Ground-state phase diagram of the Ising model on the NbO net

The infinite NbO net consists of the integer points (x, y, z) with one or two odd coordinates, with metric R² = x² + y² + z². Each site has a spin σ = ±1, and H = Σ J σᵢσⱼ, counting each pair once, with couplings labelled by symmetry class.

class | R² | example | pairs per site
1 | 1 | (1,0,0) to (1,1,0) | 2
2 | 2 | (1,0,0) to (0,1,0) | 4
4 | 4 | (0,1,0) to (2,1,0), a site at its midpoint | 2

Bound the ground-state energy per site, E₀, for all real J₁, J₂ and J₄.

With spatial averages C = ⟨σᵢσⱼ⟩, the energy per site is E = 2J₁C₁ + 4J₂C₂ + 2J₄C₄. An inequality that holds in every state of a small cluster can be averaged over all the cluster's symmetry images. That makes it a linear constraint on these moments in any configuration, periodic or not. Below, a, b, c, … are the values on a cluster's sites, in order, and brackets give the classes of their pairs.

On the straight row a (0,1,0), b (1,1,0), c (2,1,0) [ab, bc in class 1; ac in 4], ⟨(a−b+c)²⟩ = 3 − 4C₁ + 2C₄ ≥ 1, as the sum is odd, so L₁ = 1 − 2C₁ + C₄ ≥ 0.
On the right triangle a (1,0,0), b (0,1,0), c (1,1,0) [ac, bc in 1; ab in 2], (a+b−c)² ≥ 1 gives L₂ = 1 − 2C₁ + C₂ ≥ 0.
On (1,0,0), (0,1,0), (2,1,0) [ab, ac in 2; bc in 4], (b+c−a)² ≥ 1 gives L₃ = 1 − 2C₂ + C₄ ≥ 0.
On (1,0,0), (0,1,0), (0,0,1) [all pairs in class 2], (a+b+c)² ≥ 1 gives L₄ = 1 + 3C₂ ≥ 0.
On the sites of L₁, (a+b+c)² ≥ 1 gives L₅ = 1 + 2C₁ + C₄ ≥ 0.
On the sites of L₂, (a+b+c)² ≥ 1 gives L₆ = 1 + 2C₁ + C₂ ≥ 0.
On the centred square a (1,0,0), b (0,1,0), c (1,1,0), d (2,1,0), e (1,2,0) [ac, bc, cd, ce in 1; ab, ad, be, de in 2; ae, bd in 4], ⟨(a+b−c+d+e)²⟩ = 5 − 8C₁ + 8C₂ + 4C₄ ≥ 1, so L₇ = 1 − 2C₁ + 2C₂ + C₄ ≥ 0.
On the sites of L₇, ⟨(a+b+c+d+e)²⟩ = 5 + 8C₁ + 8C₂ + 4C₄ ≥ 1, so L₈ = 1 + 2C₁ + 2C₂ + C₄ ≥ 0.

These, with the obvious 1 − C₄ ≥ 0, enclose a polytope with 10 vertices. As E is linear, its least value at a vertex bounds E₀ from below.

vertex | k with Lₖ = 0 | C₁ | C₂ | C₄ | E
I | 1, 2, 3 | 1 | 1 | 1 | 2J₁ + 4J₂ + 2J₄
II | 4, 6 | −1/3 | −1/3 | 1 | (6J₄ − 2J₁ − 4J₂)/3
III | 2, 4 | 1/3 | −1/3 | 1 | (2J₁ − 4J₂ + 6J₄)/3
IV | 4, 6, 8 | −1/3 | −1/3 | 1/3 | (2J₄ − 2J₁ − 4J₂)/3
V | 3, 5, 6 | −1 | 1 | 1 | 4J₂ + 2J₄ − 2J₁
VI | 2, 4, 7 | 1/3 | −1/3 | 1/3 | (2J₁ − 4J₂ + 2J₄)/3
VII | 1, 3, 5, 7, 8 | 0 | 0 | −1 | −2J₄
VIII | 1, 2, 7 | 1/2 | 0 | 0 | J₁
IX | 4, 7, 8 | 0 | −1/3 | −1/3 | (−4J₂ − 2J₄)/3
X | 5, 6, 8 | −1/2 | 0 | 0 | −J₁

Periodic structures realize these:
I: σ = +1 everywhere.
II: σ = −1 only where y + z ≡ 0 mod 2 (3-site cell).
III: σ = +1 only at (0,0,1), (0,1,1), with periods (2,0,0), (0,2,0), (0,0,2) (6-site cell).
IV: σ = −1 only at (0,1,0), (1,1,0), (0,0,1), with periods (1,1,1), (1,−1,1), (2,0,−2) (6-site cell).
V: σ = −1 only where x + y + z ≡ 0 mod 2 (6-site cell).
VI: σ = −1 only at (1,0,0), (0,0,1), (1,0,1), (0,0,3), (1,0,3), (0,1,3), with periods (2,2,0), (2,0,2), (0,2,2) (12-site cell).
VII: σ = −1 only at (0,1,0), (1,1,0), (0,0,1), (0,1,1), (1,0,2), (1,0,3), with periods (2,2,0), (2,0,2), (0,2,2) (12-site cell).
VIII: σ = −1 only at (1,0,0), (0,1,0), (1,1,0), (2,1,0), (3,1,0), (0,0,1), (1,0,1), (0,1,1), (0,2,1), (0,3,1), (1,0,2), (1,0,3), with periods (2,2,2), (2,−2,2), (−2,2,2) (24-site cell).
IX: σ = −1 only at (0,0,−1), (1,0,−1), (0,1,0), (1,1,0), (0,3,0), (0,0,1), (0,1,1), (0,3,1), (1,0,2), (1,1,2), (1,2,2), (1,0,3), with periods (2,2,0), (2,−2,0), (2,0,4) (24-site cell).
X: σ = −1 only at (3,0,0), (0,1,0), (2,1,0), (1,2,0), (1,3,0), (0,0,1), (1,0,1), (2,1,1), (0,2,1), (1,1,2), (1,0,3), (0,1,3), with periods (2,2,2), (2,−2,2), (−2,2,2) (24-site cell).

As all 10 are realized, the bound is always exact. A realized vertex is a ground state wherever no adjacent vertex (in brackets) is lower, for example:
IV: J₄ ≥ 0 (II), J₁ ≥ 2J₄ (IX), 4J₂ ≥ J₁ + 2J₄ (X).
V: J₁ ≥ 0 (I), J₁ ≥ 4J₂ (II), J₁ ≥ 2J₂ + 2J₄ (VII), J₁ ≥ 4J₂ + 2J₄ (X).
VI: J₄ ≥ 0 (III), J₁ + 4J₂ ≥ 2J₄ (VIII), J₁ + 2J₄ ≤ 0 (IX).
VII: J₁ + 2J₂ + 2J₄ ≥ 0 (I), 2J₂ + 2J₄ ≥ J₁ (V), J₁ + 2J₄ ≥ 0 (VIII), J₄ ≥ J₂ (IX), 2J₄ ≥ J₁ (X).
VIII: J₁ + 4J₂ + 2J₄ ≥ 0 (I), 2J₄ ≥ J₁ + 4J₂ (VI), J₁ + 2J₄ ≤ 0 (VII).
IX: 2J₄ ≥ J₁ (IV), J₁ + 2J₄ ≥ 0 (VI), J₂ ≥ J₄ (VII).
X: J₁ + 2J₄ ≥ 4J₂ (IV), 4J₂ + 2J₄ ≥ J₁ (V), J₁ ≥ 2J₄ (VII).

The last table starts from the box in which each moment has its own range, and admits the Lₖ by cluster size. It counts the region's vertices and those that a structure realizes. The searches whose results were kept took 0.7 s.

inequalities | vertices | realized | relative volume
none | 8 | 2 | 5.27
up to 3 sites | 8 | 5 | 1.06
up to 5 sites | 10 | 10 | 1.00